The equation of state of the spinless t–V model on a chain with four-rings, pentagons and three sites per cell

Spinless fermions move on an infinite one-dimensional lattice with sites A, B and C in each cell. Each cell's bonds, with the far end's cell offset in brackets, are of four types:
  α: A–C
  β: B–C, A–B(1)
  γ: B–B(1)
  δ: C–A(1)
Coordination numbers are 3 for A and C, and 4 for B.

  H = Σ_bonds [−t T_ij + V n_i n_j],

with T_ij = c†_i c_j + h.c. and n_i = c†_i c_i. Here t = 1 and V = 2. Let e(n) be the ground-state energy per site at n fermions per site. What do bounds on it prove about the chemical potential, the charge gap at n = 2/3 and phase separation?

Bounds are rounded outwards (lower ones down, upper ones up), the lines' intercepts down, trial values Φ up and the exact e(1) in the safe direction. Percentages come from the printed numbers.

Lower bounds come from Anderson's argument. In a symmetry-averaged state equivalent terms have equal means, so one cell of H − μ Σ n_i has the same mean as any cluster operator h with the same total coefficient for each type of term. That mean is at least the lowest level of h over all particle numbers. The equivalent sites are A ~ C. The coefficients are optimized on the sites C0 A1 B1 C1 A2 B2, and then on A0 B0 C0 A1 B1 C1 A2 B2 C2 A3 B3 C3 B4, there with T_ij and n_i n_j allowed on further pairs, in 3 s a point. Sites are named by position, so B1 is site B of cell 1. Upper bounds are from matrix-product states of bond dimension up to 56. The gap between the two is given relative to the energy that the upper bound gains over uncorrelated sites, filled at random.

At n = 2/3, with sites numbered from 1 as listed, the coefficients on six sites, at μ = 6.07, round to
  h = −T_24 − 2(T_26 + T_34)/2 − T_36 − (T_12 + T_45)/2 + 2 n_2 n_4 + 4(n_2 n_6 + n_3 n_4)/2 + 2 n_3 n_6 + 2(n_1 n_2 + n_4 n_5)/2 − 2.27(n_1 + n_5)/2 − 9.87(n_2 + n_4)/2 − 6.07(n_3 + n_6)/2.
With 0, 1, 2, … fermions the lowest levels are about 0.00, −6.40, −9.65, −10.936, −10.970, −10.85, −8.21. The proved minimum gives e ≥ [−10.9705 + 6.07 × 2]/3 ≥ 0.3898.

The table's other lower bounds, including all those on 13 sites, come from separate certificates that are not shown. Unless stated otherwise, what follows uses the better lower bound in each row. Each certificate holds at every density, as a line of slope μ below e(n).
n | lower bound, 6 sites | lower bound, 13 sites | upper bound | uncorrelated sites | gap | the better bound's line
1/9 | −0.3794 | −0.3493 | −0.3383 | 0.0412 | 2.9% | −0.0847 − 2.382n
1/6 | −0.5691 | −0.4534 | −0.4365 | 0.0926 | 3.2% | −0.2703 − 1.099n
1/3 | −0.6885 | −0.4725 | −0.4560 | 0.3704 | 2.0% | −0.6355 + 0.489n
4/9 | −0.5920 | −0.3243 | −0.3003 | 0.6584 | 2.5% | −1.267 + 2.121n
1/2 | −0.5007 | −0.1804 | −0.1616 | 0.8333 | 1.9% | −1.6674 + 2.974n
2/3 | 0.3898 | 0.4819 | 0.4839 | 1.4815 | 0.20% | −3.6555 + 6.206n
7/9 | 1.1011 | 1.2843 | 1.2926 | 2.0165 | 1.1% | −4.5817 + 7.542n
5/6 | 1.5446 | 1.7175 | 1.7285 | 2.3148 | 1.9% | −5.0359 + 8.104n
8/9 | 2.1408 | 2.2035 | 2.2128 | 2.6337 | 2.2% | −6.1841 + 9.436n
Exactly, e(0) = 0 and e(1) = 10/3.

Since e is convex, its slopes on either side of n lie between those of any chords to a lower and a higher density. The best chords give:
  n = 1/9: μ ≥ (−0.3493 − 0)/(1/9) ≥ −3.15 and μ ≤ (−0.4365 + 0.3493)/(1/18) ≤ −1.56
  n = 1/6: μ ≥ (−0.4534 + 0.3383)/(1/18) ≥ −2.08 and μ ≤ (−0.4560 + 0.4534)/(1/6) ≤ −0.01
  n = 1/3: μ ≥ (−0.4725 + 0.4365)/(1/6) ≥ −0.22 and μ ≤ (−0.3003 + 0.4725)/(1/9) ≤ 1.55
  n = 4/9: μ ≥ (−0.3243 + 0.4560)/(1/9) ≥ 1.18 and μ ≤ (−0.1616 + 0.3243)/(1/18) ≤ 2.93
  n = 1/2: μ ≥ (−0.1804 + 0.3003)/(1/18) ≥ 2.15 and μ ≤ (0.4839 + 0.1804)/(1/6) ≤ 3.99
  n = 2/3: μ ≥ (0.4819 + 0.1616)/(1/6) ≥ 3.86 and μ ≤ (1.2926 − 0.4819)/(1/9) ≤ 7.30
  n = 7/9: μ ≥ (1.2843 − 0.4839)/(1/9) ≥ 7.20 and μ ≤ (1.7285 − 1.2843)/(1/18) ≤ 8.00
  n = 5/6: μ ≥ (1.7175 − 1.2926)/(1/18) ≥ 7.64 and μ ≤ (2.2128 − 1.7175)/(1/18) ≤ 8.92
  n = 8/9: μ ≥ (2.2035 − 1.7285)/(1/18) ≥ 8.55 and μ ≤ (3.3334 − 2.2035)/(1/9) ≤ 10.17
The charge gap at n = 2/3, the jump of the slope, is at most 7.30 − 3.86 = 3.44. Chords cannot show that it is positive.

If two densities coexist, e is linear between them. That rules out these pairs, and any that enclose them:
  0 and 1/6: mixed with weights 1/3 and 2/3, they have energy at least −0.3023, but e(1/9) ≤ −0.3383;
  1/9 and 1/3: mixed with weights 3/4 and 1/4, they have energy at least −0.3801, but e(1/6) ≤ −0.4365;
  1/6 and 4/9: mixed with weights 2/5 and 3/5, they have energy at least −0.3760, but e(1/3) ≤ −0.4560;
  1/3 and 1/2: mixed with weights 1/3 and 2/3, they have energy at least −0.2778, but e(4/9) ≤ −0.3003;
  4/9 and 2/3: mixed with weights 3/4 and 1/4, they have energy at least −0.1228, but e(1/2) ≤ −0.1616;
  1/2 and 7/9: mixed with weights 2/5 and 3/5, they have energy at least 0.6984, but e(2/3) ≤ 0.4839;
  2/3 and 5/6: mixed with weights 1/3 and 2/3, they have energy at least 1.3056, but e(7/9) ≤ 1.2926;
  7/9 and 8/9: mixed with weights 1/2 and 1/2, they have energy at least 1.7439, but e(5/6) ≤ 1.7285;
  5/6 and 1: mixed with weights 2/3 and 1/3, they have energy at least 2.2561, but e(8/9) ≤ 2.2128.

At a given μ the density minimizes e − μn. A line a + sn and a trial value Φ of e − μn then require a + (s − μ)n ≤ Φ.
  At μ = 0 the state with n = 1/3 reaches −0.4560, so n ≥ (−0.4560 + 0.2703)/(−1.099) ≥ 0.16 and n ≤ (−0.4560 + 0.6355)/0.489 ≤ 0.37.
  At μ = 2.5 the state with n = 1/2 reaches −1.4116, so n ≥ (−1.4116 + 0.6355)/(0.489 − 2.5) ≥ 0.38 and n ≤ (−1.4116 + 1.6674)/(2.974 − 2.5) ≤ 0.54.
  At μ = 4.5 the state with n = 2/3 reaches −2.5161, so n ≥ (−2.5161 + 1.6674)/(2.974 − 4.5) ≥ 0.55 and n ≤ (−2.5161 + 3.6555)/(6.206 − 4.5) ≤ 0.67.
  At μ = 7 the state with n = 2/3 reaches −4.1827, so n ≥ (−4.1827 + 3.6555)/(6.206 − 7) ≥ 0.66 and n ≤ (−4.1827 + 4.5817)/(7.542 − 7) ≤ 0.74.